Cutting a ring of 16 sites into fragments: lower bounds in the extended Hubbard model

The 16 sites have one orbital each, and the 16 bonds are 1–2–…–16 and 1–16. The Hamiltonian is H = −t Σ hᵢⱼ + U Σ nᵢ↑nᵢ↓ + V Σ (nᵢ − 1)(nⱼ − 1), where hᵢⱼ = Σσ (c†ᵢσ cⱼσ + h.c.) hops along a bond. Here t = 1, U = 8 and V = 3 on the bonds, so energies are in units of t.

We bound E₀, the lowest energy of this finite lattice model with 16 electrons, using interacting pieces of at most four sites.

Bounds are rounded outwards (lower ones down, upper ones up). Gaps and percentages come from the printed numbers.

From above, the best determinant found, which breaks spin symmetry with |n↑ − n↓| up to 0.86, gives −6.026 and a matrix-product state of bond dimension 200 gives E₀ ≤ −7.668, with a hopping energy of −13.5. For a lower bound, put xᵢ = nᵢ − 1 and qᵢ = xᵢ²/2. Since Σxᵢ = 0, the on-site terms equal 8Σqᵢ. If H is cut into pieces, E₀ is at least the sum of their lowest eigenvalues, each taken over all electron numbers N and spins S (Anderson's bound).

Start with the bonds. Each term is shared equally among those of the 16 pieces that contain it. Like pieces share a row.

piece | how many | N, S | energy ≥
−h₁₂ + 4(q₁ + q₂) + 3x₁x₂ | 16 | 2, 0 | −1.5616

So E₀ ≥ −16×1.5616 = −24.9856.

The next table tunes the shares, then adds a free-electron piece that spans the whole graph (its minimum is −Σ|one-electron levels|), and then lets overlapping pieces trade terms Sᵢ·Sⱼ, xᵢxⱼ and longer hops that cancel in the sum.

pieces | how many | sites in each | equal | tuned | free piece | trades | gap/hopping energy | seconds
bonds | 16 | 2 | −24.99 | −24.99 | −18.34 | −18.34 | 79% | 0.08
stars (a site and its neighbours) | 16 | 3 | −13.06 | −9.90 | −9.90 | −9.90 | 17% | 0.2
connected sets of four | 16 | 4 | −12.40 | −9.41 | −9.41 | −9.02 | 10% | 0.3

For the connected sets of four, the three steps remove 63%, 0% and 8% of the equal shares' gap.

Here is a whole certificate on the connected sets of four, with the shares from the column “trades” rounded. Copies are images under the symmetries of H. A piece's slack is its mean in the symmetry-averaged trial state less its bound.

piece | copies | N, S | energy ≥ | slack
−0.3(h₁₂ + h₃₄) − 0.05h₁₄ − 0.35h₂₃ + 4(q₂ + q₃) + 0.3(x₁x₂ + x₃x₄) + 2.4x₂x₃ − 0.05(S₁·S₂ + S₃·S₄) + 0.1S₂·S₃ | 16 | 4, 0 | −0.488 | 0.056
−0.05(h₁₂ + h₁,₁₆ + h₂₃ + h₃₄ + h₄₅ + h₅₆ + h₆₇ + h₇₈ + h₈₉ + h₉,₁₀ + h₁₀,₁₁ + h₁₁,₁₂ + h₁₂,₁₃ + h₁₃,₁₄ + h₁₄,₁₅ + h₁₅,₁₆) + 0.05(h₁₄ + h₁,₁₄ + h₂₅ + h₂,₁₅ + h₃₆ + h₃,₁₆ + h₄₇ + h₅₈ + h₆₉ + h₇,₁₀ + h₈,₁₁ + h₉,₁₂ + h₁₀,₁₃ + h₁₁,₁₄ + h₁₂,₁₅ + h₁₃,₁₆) | 1 | free | −1.305 | 0.548

So E₀ ≥ −16×0.488 − 1.305 = −9.113. The slacks of all copies add up to 1.444, which is this certificate's gap up to rounding, and 62% of that lies in the piece on {1, 2, 3, 4} and its images. The best entry in the table of all the cuts gives −9.02 ≤ E₀ ≤ −7.668.